Bounds on ground-state correlations in the t–J model on the kagome lattice at n = 1/2

Spin-½ electrons move on an infinite two-dimensional lattice with sites A, B and C in each cell, and the operators c are projected so that no site is doubly occupied. Each cell's bonds, with the far end's cell offset in brackets, are A–B, A–C, B–C, B–A(1,0), C–A(0,1), B–C(1,−1). Each site has four bonds.

  H = Σ_bonds [−t T_ij + J(S_i·S_j − (1/4) n_i n_j)],

with T_ij = Σ_σ (c†_iσ c_jσ + h.c.), n_i = n_i↑ + n_i↓ and S_i the spin at i. Here t = 1 and J = 1. There are n = 1/2 electrons per site, or 3/2 per cell, and e is the ground-state energy per site. What can be proved about ⟨n(A00) n(B00)⟩ and ⟨T(A00,B00)⟩ and about other local means, in any ground state averaged over the translations and point symmetries of H? Sites are named by position, so B10 is site B of cell (1,0).

Bounds and proved ranges are rounded outwards (lower ends down, upper ends up), and a tiny safety margin can shift even round values. Percentages and ratios come from the printed numbers.

Averaging also over spin rotations changes none of the means bounded here. The state's expectation values (moments) have the given density, and obey four more kinds of constraint. Minimizing and maximizing a mean over all symmetric moments that do so is a semidefinite program, whose dual certifies the range.

Positivity: ⟨O†O⟩ ≥ 0 for every O on one bond, and for all linear combinations of the following. Operators are taken from windows: those of radius 0 to 3, counted in bonds, around the sites A00 B00 C00 A01 hold 4, 11, 24 and 41 sites. The largest supplies c_i. That of radius 1 supplies S_i; n_i; c†_i c_j; c_i c_j; ñ_i c_j; S_i c_j. Here a pair i, j is a bond; ñ_i = n_i − 2/3. Adjoints and all spin components are included. Positivity is also imposed for all O on the sites A01 B01 C01 C10 A11. These involve 752 moments and give e ≥ −1.281.

Energy: a ground state lies below every trial state. Uncorrelated sites, filled at random, have energy −0.125. A Fermi sea with one fixed spin direction on each site (a net spin of 0.25 per site) gives e ≤ −0.864. Separate strips holding 8/9 of the bonds, in matrix-product states of bond dimension 120, give e ≤ −1.122. So the moments' energy is held below −1.122.

Stationarity: ⟨[H, O]⟩ = 0 for every number-conserving O. A search among O of low degree gave six independent equations with no new moments.

Stability: the state is a ground state of H − μN for some chemical potential μ, so ⟨O†[H − μN, O]⟩ ≥ 0. This is imposed for linear combinations of one-site operators from the window of radius 1. Since μ is unknown, they have to conserve N. For Hermitian O it is the sum rule ⟨[O, [H, O]]⟩ ≥ 0:
  O = n(A00) gives 4⟨T(A00,B00)⟩ ≥ 0;
  O = Sᶻ(A00) gives ⟨T(A00,B00)⟩ − (8/3)⟨S(A00)·S(B00)⟩ ≥ 0.

The table has the proved ranges as constraints are added, and then as some are weakened again.
constraints | ⟨n(A00) n(B00)⟩ | ⟨T(A00,B00)⟩ | seconds
single bonds and energy | 0.000 to 0.440 | 0.121 to 1.000 | <0.1
positivity and energy | 0.166 to 0.303 | 0.377 to 0.526 | 6
+ stationarity | 0.173 to 0.302 | 0.377 to 0.526 | 6
+ stability | 0.173 to 0.302 | 0.377 to 0.526 | 6
all four, with the mean-field ceiling −0.864 | 0.166 to 0.393 | 0.210 to 0.526 | 6
no energy ceiling | 0.166 to 0.501 | −0.001 to 0.526 | 4
no energy ceiling and no stability | 0.166 to 0.501 | −0.466 to 0.526 | 5
For ⟨n(A00) n(B00)⟩, stationarity narrows the range by 5.8%. With no ceiling it is 2.6 times as wide. For ⟨T(A00,B00)⟩, stationarity leaves the range as it is. With no ceiling it is 3.5 times as wide, and there stability cuts 47% of the range.

With all constraints, the proved ranges are these, beside uncertified values.
mean | bonds apart | proved range | best trial state | mean field
⟨T(A00,B00)⟩ | 1 | 0.377 to 0.526 | 0.440 | 0.432
⟨T(A00,A01)⟩ | 2 | −0.148 to 0.335 | 0.121 | −0.154
⟨T(B00,A01)⟩ | 2 | −0.154 to 0.334 | 0.097 | −0.078
⟨S(A00)·S(B00)⟩ | 1 | −0.114 to −0.002 | −0.068 | 0.051
⟨S(A00)·S(A01)⟩ | 2 | −0.210 to 0.086 | −0.006 | 0.061
⟨S(B00)·S(A01)⟩ | 2 | −0.142 to 0.086 | −0.004 | 0.062
⟨n(A00) n(B00)⟩ | 1 | 0.173 to 0.302 | 0.211 | 0.203
⟨n(B00) n(A01)⟩ | 2 | 0.170 to 0.355 | 0.245 | 0.248
⟨n(A00) n(A01)⟩ | 2 | 0.133 to 0.356 | 0.244 | 0.244

The sign of the spin correlation is antiferromagnetic for ⟨S(A00)·S(B00)⟩, and left open for ⟨S(A00)·S(A01)⟩ and ⟨S(B00)·S(A01)⟩. The ranges exclude the mean-field value of ⟨T(A00,A01)⟩ and ⟨S(A00)·S(B00)⟩. The energy itself is known to 16% of the 0.997 gained over the uncorrelated sites: −1.281 ≤ e ≤ −1.122.